The bottom of a frustrated band on an infinite decorated chain of three sites per cell

The operator cᵢ† puts a particle on site i. H is the sum of h over all shifts of the site numbers by multiples of 3. Enclose the lowest one-particle energy E₀ for
  (a) h = (−2c₁†c₂ + c₁†c₃ + 2c₂†c₄ + 2c₂†c₅ + 2c₂†c₆ + 2c₃†c₅ + h.c.) − c₁†c₁ − c₃†c₃
  (b) h = (−c₁†c₂ + 2c₁†c₃ − c₂†c₄ + 2c₂†c₅ − c₂†c₆ − c₃†c₅ + h.c.) − c₁†c₁ − c₂†c₂ + c₃†c₃
  (c) h = (2c₁†c₂ − c₁†c₃ + c₂†c₄ + c₂†c₅ − c₂†c₆ − c₃†c₅ + h.c.) + c₁†c₁ + c₂†c₂ − c₃†c₃
  (d) h = (−c₁†c₂ − c₁†c₃ − c₂†c₄ + c₂†c₅ − c₂†c₆ + c₃†c₅ + h.c.) + c₁†c₁ + c₂†c₂

Bounds, including intermediate ones, are rounded outwards (lower ones down, upper ones up). Percentages come from the rounded numbers as printed.

(a) For amplitudes that gain a phase z = exp(ik) per cell, H becomes
  [−1, −2 + 2z⁻¹, 1]
  [−2 + 2z, 2z + 2z⁻¹, 2z + 2z⁻¹]
  [1, 2z⁻¹ + 2z, −1]
Making every hopping negative can only lower E₀, as replacing ψ by |ψ| shows. The least ratio Hψ/ψ of any positive ψ is then a lower bound (Barta). With all hoppings negative and z = 1, (3, 5, 3) goes to (−26, −44, −26), so E₀ ≥ −44/5 = −8.8.

With the true signs, and x = cos k in [−1, 1], the leading minors of H + 8 are
  7
  36x + 48 ≥ 12, least at x = −1
  −96x² + 232x + 328 ≥ 0, least at x = −1
The last is never negative and the others are positive, so by Sylvester's criterion E₀ ≥ −8. The determinant reaches 0. The bounds meet, so E₀ = −8.

(b) Now H(z) is
  [−1, −1 − z⁻¹, 2]
  [−1 − z, −1 + 2z + 2z⁻¹, −z − z⁻¹]
  [2, −z⁻¹ − z, 1]
With all hoppings negative and z = 1, (1, 2, 1) goes to (−7, −14, −5), so E₀ ≥ −7.

With the true signs, the leading minors of H + 5.7 are
  4.7
  16.8x + 20.09 ≥ 3.29, least at x = −1
  −10.8x² + 104.56x + 115.803 ≥ 0.443, least at x = −1
So E₀ ≥ −5.7. But det(H + 5.6) = −10.4x² + 100.24x + 108.056 is −2.584 at x = −1, so a level lies below −5.6.

Hence −5.7 ≤ E₀ ≤ −5.6, a gap of 1.9% of the upper bound's depth below the spectrum's mean (at −1/3). Numerically (uncertified) E₀ ≈ −5.6858, so the upper bound has 86% of the slack.

(c) Now H(z) is
  [1, 2 + z⁻¹, −1]
  [2 + z, 1 + z + z⁻¹, −z − z⁻¹]
  [−1, −z⁻¹ − z, −1]
With all hoppings negative and z = 1, (6, 9, 7) goes to (−28, −41, −31), so E₀ ≥ −14/3 ≥ −4.67.

With the true signs, the leading minors of H + 3.5 are
  4.5
  5x + 15.25 ≥ 10.25, least at x = −1
  −14x² + 18.5x + 33.625 ≥ 1.125, least at x = −1
So E₀ ≥ −3.5. But det(H + 3.4) = −13.6x² + 17.52x + 30.064 is −1.056 at x = −1, so a level lies below −3.4.

Hence −3.5 ≤ E₀ ≤ −3.4, a gap of 2.7% of the upper bound's depth below the spectrum's mean (at 1/3). Numerically E₀ ≈ −3.4495, so the lower bound has 51% of the slack.

(d) Now H(z) is
  [1, −1 − z⁻¹, −1]
  [−1 − z, 1 + z + z⁻¹, −z + z⁻¹]
  [−1, −z⁻¹ + z, 0]
With all hoppings negative and z = 1, (4, 7, 5) goes to (−15, −25, −18), so E₀ ≥ −15/4 = −3.75.

With the true signs, the leading minors of H + 2.4 are
  3.4
  4.8x + 9.56 ≥ 4.76, least at x = −1
  17.6x² + 9.52x + 1.944 ≥ 0.6566, least at x ≈ −0.270
So E₀ ≥ −2.4. But det(H + 2.3) = 17.2x² + 8.58x − 0.053 is −1.081 at x = −0.2, so a level lies below −2.3.

Hence −2.4 ≤ E₀ ≤ −2.3, a gap of 3.4% of the upper bound's depth below the spectrum's mean (at 2/3). Numerically E₀ ≈ −2.3641, so the upper bound has 64% of the slack.